Ground-state phase diagram of the Ising model on the kagome bilayer

The infinite kagome bilayer consists of the integer points (x, y, z) with z = 0 or 1, and x and y not both even, with metric R² = x² + xy + y² + z². Each site has a spin σ = ±1, and H = Σ J σᵢσⱼ + Σ Y σᵢσⱼσₖσₗ, counting each pair once, with couplings labelled by symmetry class. Y acts on every image of the square (1,0,0), (0,1,0), (1,0,1), (0,1,1) (1 per site).

class | R² | example | pairs per site
1 | 1 | (1,0,0) to (0,1,0), Δz = 0 | 2
1′ | 1 | (1,0,0) to (1,0,1), Δz = ±1 | 1/2

Bound the ground-state energy per site, E₀, for all real J₁, J₁′ and Y.

With spatial averages C = ⟨σᵢσⱼ⟩ and U = ⟨σᵢσⱼσₖσₗ⟩, the energy per site is E = 2J₁C₁ + (1/2)J₁′C₁′ + YU. An inequality that holds in every state of a small cluster can be averaged over all the cluster's symmetry images. That makes it a linear constraint on these moments in any configuration, periodic or not. Below, a, b, c, … are the values on a cluster's sites, in order, and brackets give the classes of their pairs.

On the equilateral triangle a (1,0,0), b (0,1,0), c (1,1,0) [all pairs in class 1], ⟨(a+b+c)²⟩ = 3 + 6C₁ ≥ 1, as the sum is odd, so L₁ = 1 + 3C₁ ≥ 0.
On the square a (1,0,0), b (0,1,0), c (1,0,1), d (0,1,1), add these lines, whose means follow the arrows:
  −(ab + cd) → −2C₁
  abcd → U
Over 2⁴ states the least sum is −1, so L₂ = 1 − 2C₁ + U ≥ 0.
On the sites of L₂, add:
  −(ac + bd) → −2C₁′
  abcd → U
Over 2⁴ states the least sum is −1, so L₃ = 1 − 2C₁′ + U ≥ 0.
On the sites of L₂, add:
  ac + bd → 2C₁′
  abcd → U
Over 2⁴ states the least sum is −1, so L₄ = 1 + 2C₁′ + U ≥ 0.
On a (1,0,0), b (0,1,0), c (1,1,0), d (1,0,1), e (0,1,1), f (1,1,1), add:
  abde + acdf + bcef → 3U
Over 2⁶ states the least sum is −1, so L₅ = 1 + 3U ≥ 0.

These, with the obvious 1 − U ≥ 0, enclose a polytope with 8 vertices. As E is linear, its least value at a vertex bounds E₀ from below.

vertex | k with Lₖ = 0 | C₁ | C₁′ | U | E
I | 2, 3 | 1 | 1 | 1 | (4J₁ + J₁′ + 2Y)/2
II | 2, 4 | 1 | −1 | 1 | (4J₁ − J₁′ + 2Y)/2
III | 2, 3, 5 | 1/3 | 1/3 | −1/3 | (4J₁ + J₁′ − 2Y)/6
IV | 2, 4, 5 | 1/3 | −1/3 | −1/3 | (4J₁ − J₁′ − 2Y)/6
V | 1, 3 | −1/3 | 1 | 1 | (3J₁′ + 6Y − 4J₁)/6
VI | 1, 3, 5 | −1/3 | 1/3 | −1/3 | (J₁′ − 4J₁ − 2Y)/6
VII | 1, 4, 5 | −1/3 | −1/3 | −1/3 | (−4J₁ − J₁′ − 2Y)/6
VIII | 1, 4 | −1/3 | −1 | 1 | (6Y − 4J₁ − 3J₁′)/6

Periodic structures realize these:
I: σ = +1 everywhere.
II: σ = −1 only where z ≡ 0 mod 2 (6-site cell).
III: σ = −1 only where 2x + 2y + z ≡ 0 mod 4 (6-site cell).
IV: σ = −1 only where 2y + z ≡ 3 mod 4 (6-site cell).
V: σ = −1 only where y ≡ 0 mod 2 (6-site cell).
VI: σ = −1 only at (1,0,0), (1,0,1), (1,1,1), with periods (2,0,0), (0,2,0) (6-site cell).
VII: σ = +1 only at (1,0,0), (1,1,1), with periods (2,0,0), (0,2,0) (6-site cell).
VIII: σ = −1 only where y + z ≡ 0 mod 2 (6-site cell).

As all 8 are realized, the bound is always exact. A realized vertex is a ground state wherever no adjacent vertex (in brackets) is lower, for example:
II: J₁′ ≥ 0 (I), J₁′ ≥ 4J₁ + 4Y (IV), J₁ ≤ 0 (VIII).
III: 4J₁ + J₁′ + 4Y ≥ 0 (I), J₁′ ≤ 0 (IV), J₁ ≤ 0 (VI).
IV: 4J₁ + 4Y ≥ J₁′ (II), J₁′ ≥ 0 (III), J₁ ≤ 0 (VII).
V: J₁ ≥ 0 (I), J₁′ + 4Y ≤ 0 (VI), J₁′ ≤ 0 (VIII).
VI: J₁ ≥ 0 (III), J₁′ + 4Y ≥ 0 (V), J₁′ ≤ 0 (VII).
VII: J₁ ≥ 0 (IV), J₁′ ≥ 0 (VI), 4Y ≥ J₁′ (VIII).
VIII: J₁ ≥ 0 (II), J₁′ ≥ 0 (V), J₁′ ≥ 4Y (VII).

The last table starts from the box in which each moment has its own range, and admits the Lₖ by cluster size. It counts the region's vertices and those that a structure realizes. The searches whose results were kept took 0.6 s.

inequalities | vertices | realized | relative volume
none | 8 | 2 | 4.26
up to 3 sites | 8 | 4 | 2.84
up to 4 sites | 6 | 4 | 1.07
up to 6 sites | 8 | 8 | 1.00